A two-dimensional donor with Rashba and Dresselhaus couplings, in a Zeeman field

In effective atomic units, H = ½p² + 2σ_xp_y − σ_yp_x − σ_z − 1/r, with Pauli matrices σ. The Rashba and Dresselhaus constants are 1.5 and 0.5, with x along [110]. Enclose E, the lowest level with J_z = L_z + σ_z/2 ≡ −1/2 mod 2, in the 2D continuum.

Bounds, including intermediate ones, are rounded outwards (lower ones down, upper ones up), and each ε up to which W ≥ 0 is proved is rounded down. Gaps and percentages come from the printed numbers.

Without the attraction, H₀ has the lowest band ½p² − √((2p_y)² + p_x² + 1²). At its minimum the spin makes an angle with the field whose cosine is 0.25, and the energy is E₀ = −2²/2 − 1²/8 = −2.125.

Absorbing the coupling into a matrix gauge field costs at most (1 + 4)/2, so the diamagnetic inequality gives E ≥ −2 − 2.5 − 1 = −5.5. Giving 0.25p² to the attraction puts its lowest level in this sector, n = 1/2, at −2/0.5. Then the band of H₀ − 0.25p² starts at −2²/1 − 0.5·1²/8 = −4.0625. Together, E ≥ −8.063. From above, the trial function e^(−λr) with n, m, spin = 1/2, 0, ↓ has ⟨H⟩ = 0.5λ² − 2λ + 1, and λ = 2 gives E ≤ −1.

To prove E ≥ ε, show that H − ε has no negative eigenvalue. For a share t of the kinetic energy, write H − ε = [t(p² + λ²)/2 − 1/r] + W. The bracket is diagonal in the Sturmians, which are Coulomb functions with the common exponent λ and ⟨1/r⟩ = 1. Its entries are tλn − 1, with n = radial nodes + |m| + ½, so only the first few are negative. If W ≥ 0, then W ≥ WP(PWP)⁻¹PW for any projector P (Aronszajn), and with P on a few Sturmians that leaves a finite matrix. For one function φ, with w = ⟨s, Wφ⟩ on each Sturmian s, the determinant changes sign, so that one negative eigenvalue is lifted, if ⟨φ, Wφ⟩ + Σw²/(tλn − 1) < 0. Sturmians left out of a table have w = 0.

Take t = 0.37, λ = 3 and ε = −4.95. Then the band of H₀ − 0.185p² starts at −2²/1.26 − 0.63·1²/8 ≥ −3.25336. That is at least ε + tλ²/2 = −3.285, so W ≥ 0. For the single Sturmian φ with n, m, spin = 1/2, 0, ↓,
  Wφ = [0.945/r + 0.45 + 2σ_xp_y − σ_yp_x − σ_z]φ.
The table has each operator's element between s and φ at λ = 1. By scaling, w is their sum with the weights 0.45/3 = 0.15, 2, −1 and −1/3 ≈ −0.33333, plus 0.945 for s = φ.
s (n, m, spin) | overlap | σ_xp_y | σ_yp_x | σ_z | w | tλn − 1 | w²/(tλn − 1)
1/2, 0, ↓ | 1/2 | 0 | 0 | −1/2 | 1.187 | −0.445 | −3.166
3/2, 0, ↓ | −1/2 | 0 | 0 | 1/2 | −0.2417 | 0.665 | 0.08785
3/2, 1, ↑ | 0 | √2/4 | √2/4 | 0 | 0.3536 | 0.665 | 0.1880
3/2, −1, ↑ | 0 | −√2/4 | √2/4 | 0 | −1.061 | 0.665 | 1.693
The last column and ⟨φ, Wφ⟩ = 1.187 add up to −0.010 < 0. That lifts the bracket's only negative entry, so E ≥ −4.95.

A mixture φ = Σ c·s does better, at t = 0.35, λ = 2.5 and ε = −4.31. Then the band of H₀ − 0.175p² starts at −2²/1.3 − 0.65·1²/8 ≥ −3.15818. That covers ε + tλ²/2 = −3.21625. With ⟨X⟩ for ⟨s, Xφ⟩ at λ = 2.5,
  w = ⟨s, Wφ⟩ = 1.625·n·c + 1.185⟨1⟩ + 2⟨σ_xp_y⟩ − ⟨σ_yp_x⟩ − ⟨σ_z⟩.
s (n, m, spin) | c | ⟨1⟩ | ⟨σ_xp_y⟩ | ⟨σ_yp_x⟩ | ⟨σ_z⟩ | w | tλn − 1 | w²/(tλn − 1)
1/2, 0, ↓ | 10 | 1.800 | −1.414 | 0.7071 | −1.800 | 8.523 | −0.5625 | −129.1
3/2, 0, ↓ | 1 | −1.400 | 0 | 0 | 1.400 | −0.6215 | 0.3125 | 1.236
3/2, 1, ↑ | −1 | −0.60000 | 3.5355 | 3.5355 | −0.60000 | 0.9870 | 0.3125 | 3.117
3/2, −1, ↑ | 3 | 1.8000 | −3.5355 | 3.5355 | 1.8000 | −2.961 | 0.3125 | 28.06
5/2, 0, ↓ | 0 | −0.4000 | 1.414 | −0.7071 | 0.4000 | 2.661 | 1.1875 | 5.963
5/2, 1, ↑ | 0 | 0.3464 | 0.6124 | 0.6124 | 0.3464 | 0.6765 | 1.1875 | 0.39
5/2, −1, ↑ | 0 | −1.039 | −0.6124 | 0.6124 | −1.039 | −2.029 | 1.1875 | 3.467
5/2, 2, ↓ | 0 | 0 | −0.8660 | 0.8660 | 0 | −2.598 | 1.1875 | 5.684
5/2, −2, ↓ | 0 | 0 | −2.598 | −2.598 | 0 | −2.598 | 1.1875 | 5.684
Here Σ cw = 74.74 and the last column sums to −75.50. Their total is negative, so E ≥ −4.31.

Now P takes all Sturmians with n ≤ N. The upper bound is Rayleigh–Ritz's in the same shells, with its own λ, and both are checked in interval arithmetic.
N | functions | λ | t | lower | upper | gap/binding | seconds, given λ
1/2 | 1 | 3 | 0.37 | −4.94 | −1.0 | 2.1 | 0.01
3/2 | 4 | 2.8 | 0.31 | −4.28 | −3.57 | 0.39 | 0.009
5/2 | 9 | 2.8 | 0.287 | −4.023 | −3.874 | 0.081 | 0.01
9/2 | 25 | 2.8 | 0.28 | −3.9710 | −3.9648 | 0.0034 | 0.01
13/2 | 49 | 2.8 | 0.28 | −3.968948 | −3.96872 | 1.2e-4 | 0.01
19/2 | 100 | 2.5 | 0.31 | −3.9688755 | −3.9688738 | 9.2e-7 | 0.02
The binding energy obeys 1.8438738 ≤ E₀ − E ≤ 1.8438755, and relative gaps use its lower end. The earlier lower bounds fall short of the best upper one by 83% (diamagnetic inequality), 222% (shared kinetic energy), 53% (one-function projection) and 19% (mixture).

Perturbation theory from −2 adds 1 at first order, and −2.5 (|m| = 1) at second order. Its total, −3.500, is above the best upper bound by 25% of the binding energy.

Keeping only the lowest angular momenta, at N = 13/2 and the same λ, with t searched afresh:
max abs(m) | its weight in ψ at N = 19/2 (uncertified) | lower | upper
0 | 0.5002 | −4.89 | −0.9
1 | 0.4350 | −4.18 | −3.71
2 | 0.0490 | −4.005 | −3.917
3 | 0.0140 | −3.9753 | −3.9615
4 | 0.0014 | −3.96970 | −3.9673

At N = 13/2 and λ = 2.8, a small t leaves more Sturmians with tλn < 1, and a large t makes W ≥ 0 fail sooner:
t | 1/(tλ) | W ≥ 0 is proved up to ε = | lower
0.03 | 11.9 | −2.301 | none found
0.07 | 5.10 | −2.542 | −3.9720
0.2 | 1.79 | −3.384 | −3.96914
0.28 | 1.28 | −3.966 | −3.968948
0.56 | 0.638 | −6.796 | −6.80

The best Ritz function's moments (uncertified), with the first trial's in brackets, are ⟨1/r⟩ ≈ 3.67 (4.00), ⟨r⟩ ≈ 0.538 (0.500), ⟨σ_xp_y⟩ ≈ −2.03 (0), ⟨σ_yp_x⟩ ≈ 0.412 (0) and ⟨σ_z⟩ ≈ −0.101 (−1.00).

Other levels, bounded the same way:
sector | level | lower | upper | level − E ≥ | ≤
J_z ≡ 1/2 mod 2 | 1 | −4.6725 | −4.6724 | −0.7037 | −0.7035

The sector's lowest level of H + gσ_z is concave in g, and its slope is the mean ⟨σ_z⟩. So the chords between lower bounds at ±g and E ≤ −3.9688738 enclose that mean.
g | lower at g | lower at −g | mean ≥ | ≤
0.3 | −4.0117666 | −3.9512888 | −0.143 | −0.058
0.03 | −3.9720385 | −3.9659657 | −0.1055 | −0.0969
0.003 | −3.9691804 | −3.9685731 | −0.1022 | −0.1002